A dilute two-dimensional Bose gas with a hard core

Spinless bosons fill the plane, with ħ = mass = 1 and a pair potential v(r) that is infinite for r < 1 and 0 beyond. We bound the ground-state energy per particle, e, in the thermodynamic limit, at the densities n = 0.0005, n = 5×10⁻⁸, n = 5×10⁻²⁵ and n = 5×10⁻⁵⁹.

Bounds on e are rounded outwards (lower ones down, upper ones up), and the gaps between them come from the printed numbers. Each k² is rounded down.

The scattering length is a = 1. Energies marked * are in units of the dilute limit, 2πn/|ln na²|.

Dyson's lemma. If −∇²f + vf = k²f has f > 0 and f′ ≥ 0 up to R, then integrating along rays in the other particles' Voronoi cells gives H ≥ k²X/2, where X counts the particles with a neighbour within R. The others form a packing, so their share is at most 2/(√3 nR²) (Thue), and e ≥ k²(1 − share)/2.

From above, take such an f with f′(b) just above 0, scaled to 1 from b on. Its product over pairs has e = (n/2)∫g(v − ½∇²ln f) (Jackson–Feenberg). The bracket is nonnegative, and as f ≤ 1 the pair distribution obeys g ≤ f²/(1 − h)², with h = n∫(1 − f²). So e ≤ e₂/(1 − h)², where e₂ = (n/2)∫(f′² + vf²).

Quantity | n = 0.0005 | n = 5×10⁻⁸ | n = 5×10⁻²⁵ | n = 5×10⁻⁵⁹
na² | 0.000500 | 5.00×10⁻⁸ | 5.00×10⁻²⁵ | 5.00×10⁻⁵⁹
R | 64 | 6700 | 2.1×10¹² | 2.1×10²⁹
k² | 0.000141 | 5.51×10⁻⁹ | 1.64×10⁻²⁶ | 6.79×10⁻⁶¹
packed share | 0.564 | 0.5145 | 0.524 | 0.52367
e* ≥ | 0.0743 | 0.0715 | 0.0695 | 0.0691
b | 20 | 2000 | 6×10¹¹ | 6×10²⁸
h | 0.10925 | 0.04251 | 0.01055 | 0.00429
e₂* | 1.35823 | 1.14033 | 1.04095 | 1.01673
e* ≤ | 1.7119 | 1.2439 | 1.0633 | 1.0256

Cells (Lieb–Yngvason). In Neumann cells of side ℓ, keep a share η of the kinetic energy, with gap Δ = ηπ²/(2ℓ²), and turn the rest into UX, with U = (1 − η)k²/2. In the constant state |0⟩ of p particles, let q be the chance that a pair is within R, and q₀ ≤ 1 its value without walls. Then ⟨X⟩ ≥ x = p(q/q₀)(1 − (1 − q₀)^(p−1)), and counting pairs gives ⟨X²⟩/⟨X⟩ ≤ w = min(p, p(p − 1)q[2 + (p − 2)(4q₀ + (p − 3)q)]/x). Since X ≥ X|0⟩⟨0|X/⟨X⟩, the cell's energy Eₚ is at least the smaller root of E² − (Δ + Uw)E + ΔUx, and E₁ = 0. If Eₚ ≥ μp − c up to a p at which Eₚ ≥ μp, superadditivity extends that to all p, and e ≥ μ − c/(nℓ²). The tables show a few p, and their x, w and Eₚ* use unrounded inputs.

n = 0.0005: ℓ = 62, R = 22, k² = 0.00171 and η = 0.64 give Δ* = 1.99, U* = 0.745 and q = 0.2843. Take μ* = 0.1986.
p | 2 | 3 | 4
x | 0.5687 | 1.369 | 2.240
w | 2.000 | 3.000 | 4.000
Eₚ* | 0.2618 | 0.5521 | 0.7950
Eₚ* − μ*p | −0.1354 | −0.0437 | 0.0006
The worst of all p ≤ 4 is p = 1, so e* ≥ 0.1986 − 0.1986/1.922, which certifies 0.0952.

n = 5×10⁻⁸: ℓ = 6600, R = 2000, k² = 7.27×10⁻⁸ and η = 0.58 give Δ* = 3.52, U* = 0.817 and q = 0.2185. Take μ* = 0.2590.
p | 2 | 4 | 6
x | 0.4370 | 1.938 | 3.716
w | 2.000 | 4.000 | 6.000
Eₚ* | 0.2565 | 0.9552 | 1.555
Eₚ* − μ*p | −0.2615 | −0.0808 | 0.001
The worst of all p ≤ 6 is p = 2, so e* ≥ 0.2590 − 0.2615/2.178, which certifies 0.138.

n = 5×10⁻²⁵: ℓ = 2.1×10¹², R = 7×10¹¹, k² = 1.53×10⁻²⁵ and η = 0.29 give Δ* = 5.78, U* = 0.967 and q = 0.2565. Take μ* = 0.3918.
p | 2 | 4 | 6
x | 0.5129 | 2.128 | 3.893
w | 2.000 | 4.000 | 6.000
Eₚ* | 0.3917 | 1.452 | 2.360
Eₚ* − μ*p | −0.3919 | −0.1152 | 0.0092
The worst of all p ≤ 6 is p = 2, so e* ≥ 0.3918 − 0.3919/2.205, which certifies 0.214.

n = 5×10⁻⁵⁹: ℓ = 2.3×10²⁹, R = 5.8×10²⁸, k² = 9.07×10⁻⁶⁰ and η = 0.3 give Δ* = 12.0, U* = 1.36 and q = 0.1590. Take μ* = 0.5598.
p | 2 | 6 | 9
x | 0.3181 | 3.209 | 5.960
w | 2.000 | 6.000 | 9.000
Eₚ* | 0.3605 | 3.054 | 5.060
Eₚ* − μ*p | −0.7591 | −0.3048 | 0.0218
The worst of all p ≤ 9 is p = 2, so e* ≥ 0.5598 − 0.7591/2.645, which certifies 0.272.

Result | n = 0.0005 | n = 5×10⁻⁸ | n = 5×10⁻²⁵ | n = 5×10⁻⁵⁹
e* ≥, cells reoptimized for Temple's Ux(Δ − Uw)/(Δ − Ux) | 0.0779 | 0.104 | 0.193 | 0.245
best gap/upper bound | 94% | 89% | 80% | 73%